The hyperfine ground state of a trapped electron with 62 nuclei

A spin 1/2, S₁, has H = Σ A S₁·I (model values, MHz) with 6 × ³⁹K (I = 3/2, A = 24), 8 × ¹⁹F (I = 1/2, A = 20), 12 × ¹⁹F (I = 1/2, A = 12), 12 × ¹⁹F (I = 1/2, A = 4) and 24 × ¹⁹F (I = 1/2, A = 3). Bound the lowest energy E₀.

Bounds are rounded outwards (lower ones down, upper ones up), term by term in the sums for δ. Errors come from the printed bounds.

E₀ is at least the sum of the minima of H's parts, and for spins a ≤ b a dot product lies between −a(b+1) and ab. Nucleus by nucleus, E₀ ≥ −6×24×(1/2)×(3/2 + 1) − 8×20×(1/2)×(1/2 + 1) − 12×12×(1/2)×(1/2 + 1) − 12×4×(1/2)×(1/2 + 1) − 24×3×(1/2)×(1/2 + 1) = −498.

Call the groups' total spins S₂ to S₆. A star of bonds has no sign problem, so by Perron–Frobenius the ground state has each at its largest size, K = 6×3/2 = 9 for S₂, 8×1/2 = 4 for S₃, 12×1/2 = 6 for S₄, 12×1/2 = 6 for S₅ and 24×1/2 = 12 for S₆. Lieb–Mattis gives its total spin, S = |9 + 4 + 6 + 6 + 12 − 1/2| = 73/2. The collinear state gives E₀ ≤ −(1/2)×(24×9 + 20×4 + 12×6 + 4×6 + 3×12) = −214, and group by group E₀ ≥ −24×(1/2)×(9 + 1) − 20×(1/2)×(4 + 1) − 12×(1/2)×(6 + 1) − 4×(1/2)×(6 + 1) − 3×(1/2)×(12 + 1) = −245.5.

Slice the couplings into nested layers, each with one coupling to a sum of spins S(…):
  4 S₁·S₂ ≥ −4×(1/2)×(9 + 1) = −20
  8 S₁·S(2,3) ≥ −8×(1/2)×(13 + 1) = −56
  8 S₁·S(2,3,4) ≥ −8×(1/2)×(19 + 1) = −80
  S₁·S(2,3,4,5) ≥ −1×(1/2)×(25 + 1) = −13
  3 S₁·S(2…6) ≥ −3×(1/2)×(37 + 1) = −57
So E₀ ≥ −226.

For spin 1/2 and A > 0 the ground state has every group up and the central spin down, mixed with single flip-flops. Its energy is −ΣAK/2 − δ, where the secular equation reads δ = Σ A²K/(2ΣAK + 2δ − A). Here 2ΣAK = 856 and A²K = 24²×9 = 5184, 20²×4 = 1600, 12²×6 = 864, 4²×6 = 96, 3²×12 = 108. The right side falls with δ, so upper and lower bounds alternate, starting from half the largest A:
  δ ≤ 12 gives δ ≥ 5184/856 + 1600/860 + 864/868 + 96/876 + 108/877 ≥ 6.056 + 1.86 + 0.995 + 0.109 + 0.123 = 9.143
  δ ≥ 9.143 gives δ ≤ 5184/850.286 + 1600/854.286 + 864/862.286 + 96/870.286 + 108/871.286 ≤ 6.097 + 1.873 + 1.002 + 0.111 + 0.124 = 9.207
So E₀ ≥ −(856/4 + 9.207) = −223.207, and E₀ ≤ −223.143.

From above, couple spins of sizes a and b to c (a ⊗ b → c), step by step. In a coupled state Sᵢ acts as gᵢS(X) (projection theorem), with g = 1 at first. Joining X to Y adds the energy G times the product S(X)·S(Y), where G = Σ A gᵢgⱼ over the bonds between them:
  Align S(2,3,4) to 19: g = 4/19 for spin 4, 6/19 for spin 6 and 9/19 for spin 9.
  Align S(5,6) to 18: g = 1/3 for spin 6 and 2/3 for spin 12.
  S₁ with S(2,3,4), 1/2 ⊗ 19 → 37/2: product (360.75 − 0.75 − 380)/2 = −10, G = 24×(9/19) + 20×(4/19) + 12×(6/19) = 368/19, energy −3680/19; g scales by (0.75 − 10)/360.75 = −1/39 and 40/39.
  S(1,2,3,4) with S(5,6), 37/2 ⊗ 18 → 73/2: product (1368.75 − 360.75 − 342)/2 = 333, G = 4×(−1/39)×(1/3) + 3×(−1/39)×(2/3) = −10/117, energy −370/13.
So E₀ ≤ −3680/19 − 370/13 < −222.14, with S = 73/2.

Diagonalizing 6 states certifies −223.2047 ≤ E₀ ≤ −223.2046 MHz. Measured from the upper end, and relative to the 9.2046 that it gains below the collinear state, the errors are 2985% for nuclei, 242% for groups, 30% for layers, 0.026% for δ's lower bound on E₀ and 12% for the coupled state. At total Sᶻ = 73/2, ⟨Sᶻ⟩ ≈ −0.479 for S₁, 8.986 for S₂, 3.996 for S₃, 5.998 for S₄, 6.000 for S₅ and 12.000 for S₆, which add up to it apart from rounding.